Ground-state phase diagram of the Ising model on the stacked honeycomb lattice

The infinite stacked honeycomb lattice consists of the integer points (x, y, z) with x − y not divisible by 3, with metric R² = x² + xy + y² + 2z². Each site has a spin σ = ±1, and H = Σ J σᵢσⱼ, counting each pair once, with couplings labelled by symmetry class.

class | R² | example | pairs per site
1 | 1 | (1,0,0) to (0,1,0) | 3/2
2 | 2 | (1,0,0) to (1,0,1) | 1
3 | 3 | (0,1,0) to (1,0,1), Δz = ±1 | 3
3′ | 3 | (2,0,0) to (0,1,0), Δz = 0 | 3

Bound the ground-state energy per site, E₀, for all real J₁, J₂, J₃ and J₃′.

With spatial averages C = ⟨σᵢσⱼ⟩, the energy per site is E = (3/2)J₁C₁ + J₂C₂ + 3J₃C₃ + 3J₃′C₃′. An inequality that holds in every state of a small cluster can be averaged over all the cluster's symmetry images. That makes it a linear constraint on these moments in any configuration, periodic or not. Below, a, b, c, … are the values on a cluster's sites, in order, and brackets give the classes of their pairs.

On the triangle a (1,0,0), b (2,0,0), c (0,1,0) [ab, ac in class 1; bc in 3′], ⟨(b+c−a)²⟩ = 3 − 4C₁ + 2C₃′ ≥ 1, as the sum is odd, so L₁ = 1 − 2C₁ + C₃′ ≥ 0.
On the right triangle a (1,0,0), b (0,1,0), c (1,0,1) [ab in 1; ac in 2; bc in 3], (b+c−a)² ≥ 1 gives L₂ = 1 − C₁ − C₂ + C₃ ≥ 0.
On the sites of L₂, (a−b+c)² ≥ 1 gives L₃ = 1 − C₁ + C₂ − C₃ ≥ 0.
On (2,0,0), (0,1,0), (1,0,1) [ac, bc in 3; ab in 3′], (a+b−c)² ≥ 1 gives L₄ = 1 − 2C₃ + C₃′ ≥ 0.
On (2,0,0), (0,1,0), (1,2,0) [all pairs in class 3′], (a+b+c)² ≥ 1 gives L₅ = 1 + 3C₃′ ≥ 0.
On the sites of L₄, (a+b+c)² ≥ 1 gives L₆ = 1 + 2C₃ + C₃′ ≥ 0.
On the sites of L₂, (a+b−c)² ≥ 1 gives L₇ = 1 + C₁ − C₂ − C₃ ≥ 0.
On the sites of L₂, (a+b+c)² ≥ 1 gives L₈ = 1 + C₁ + C₂ + C₃ ≥ 0.
On the sites of L₁, (a+b+c)² ≥ 1 gives L₉ = 1 + 2C₁ + C₃′ ≥ 0.
On a (1,−1,0), b (1,0,0), c (2,0,0), d (0,1,0), e (1,0,1) [ab, bc, bd in 1; be in 2; ae, ce, de in 3; ac, ad, cd in 3′], ⟨(a−b+c+d+e)²⟩ = 5 − 6C₁ − 2C₂ + 6C₃ + 6C₃′ ≥ 1, so L₁₀ = 2 − 3C₁ − C₂ + 3C₃ + 3C₃′ ≥ 0.
On the sites of L₁₀, ⟨(a−b+c+d−e)²⟩ = 5 − 6C₁ + 2C₂ − 6C₃ + 6C₃′ ≥ 1, so L₁₁ = 2 − 3C₁ + C₂ − 3C₃ + 3C₃′ ≥ 0.
On the sites of L₁₀, ⟨(a+b+c+d−e)²⟩ = 5 + 6C₁ − 2C₂ − 6C₃ + 6C₃′ ≥ 1, so L₁₂ = 2 + 3C₁ − C₂ − 3C₃ + 3C₃′ ≥ 0.
On the sites of L₁₀, ⟨(a+b+c+d+e)²⟩ = 5 + 6C₁ + 2C₂ + 6C₃ + 6C₃′ ≥ 1, so L₁₃ = 2 + 3C₁ + C₂ + 3C₃ + 3C₃′ ≥ 0.

These, with the obvious 1 − C₃′ ≥ 0, enclose a polytope with 8 vertices. As E is linear, its least value at a vertex bounds E₀ from below.

vertex | k with Lₖ = 0 | C₁ | C₂ | C₃ | C₃′ | E
I | 1, 2, 3, 4, 7, 11 | 1 | 1 | 1 | 1 | (3J₁ + 2J₂ + 6J₃ + 6J₃′)/2
II | 2, 6, 7, 8, 9, 13 | −1 | 1 | −1 | 1 | (2J₂ + 6J₃′ − 3J₁ − 6J₃)/2
III | 1, 2, 3, 6, 8, 10 | 1 | −1 | −1 | 1 | (3J₁ − 2J₂ − 6J₃ + 6J₃′)/2
IV | 1, 2, 4, 5, 7, 10, 11, 12 | 1/3 | 1 | 1/3 | −1/3 | (J₁ + 2J₂ + 2J₃ − 2J₃′)/2
V | 1, 3, 5, 6, 8, 10, 11, 13 | 1/3 | −1 | −1/3 | −1/3 | (J₁ − 2J₂ − 2J₃ − 2J₃′)/2
VI | 2, 5, 6, 7, 9, 10, 12, 13 | −1/3 | 1 | −1/3 | −1/3 | (2J₂ − J₁ − 2J₃ − 2J₃′)/2
VII | 3, 4, 5, 8, 9, 11, 12, 13 | −1/3 | −1 | 1/3 | −1/3 | (2J₃ − J₁ − 2J₂ − 2J₃′)/2
VIII | 3, 4, 7, 8, 9, 12 | −1 | −1 | 1 | 1 | (6J₃ + 6J₃′ − 3J₁ − 2J₂)/2

Periodic structures realize these:
I: σ = +1 everywhere.
II: σ = −1 only where x − y ≡ 2 mod 3 (2-site cell).
III: σ = −1 only where z ≡ 0 mod 2 (4-site cell).
IV: σ = −1 only where x − y ≡ 1, 2 mod 6 (4-site cell).
V: σ = −1 only where x − y + 3z ≡ 1, 2 mod 6 (4-site cell).
VI: σ = −1 only where x + y ≡ 0 mod 2 (4-site cell).
VII: σ = −1 only where x + y + z ≡ 0 mod 2 (4-site cell).
VIII: σ = −1 only where 2x − 2y + 3z ≡ 1, 2 mod 6 (4-site cell).

As all 8 are realized, the bound is always exact. A realized vertex is a ground state wherever no adjacent vertex (in brackets) is lower, for example:
VI: 4J₃′ ≥ J₁ + 2J₃ (II), J₁ + 2J₃′ ≥ J₂ + J₃ (III), J₁ + 2J₃ ≥ 0 (IV), J₁ ≥ 2J₂ (V), J₃ ≥ J₂ (VII), 4J₃ + 4J₃′ ≥ J₁ + 2J₂ (VIII).
VII: J₁ + J₂ + J₃ + 2J₃′ ≥ 0 (I), 2J₂ + 4J₃′ ≥ J₁ + 4J₃ (II), J₁ + 2J₂ ≥ 0 (IV), J₁ ≥ 2J₃ (V), J₂ ≥ J₃ (VI), 2J₃ + 4J₃′ ≥ J₁ (VIII).
VIII: 3J₁ + 2J₂ ≥ 0 (I), J₂ ≥ 3J₃ (II), J₁ ≥ 2J₃ (III), J₁ + J₂ ≥ J₃ + 2J₃′ (IV), J₁ + 2J₂ ≥ 4J₃ + 4J₃′ (VI), J₁ ≥ 2J₃ + 4J₃′ (VII).

The last table starts from the box in which each moment has its own range, and admits the Lₖ by cluster size. It counts the region's vertices and those that a structure realizes. The searches whose results were kept took 0.9 s.

inequalities | vertices | realized | relative volume
none | 16 | 4 | 6.75
up to 3 sites | 12 | 8 | 1.06
up to 5 sites | 8 | 8 | 1.00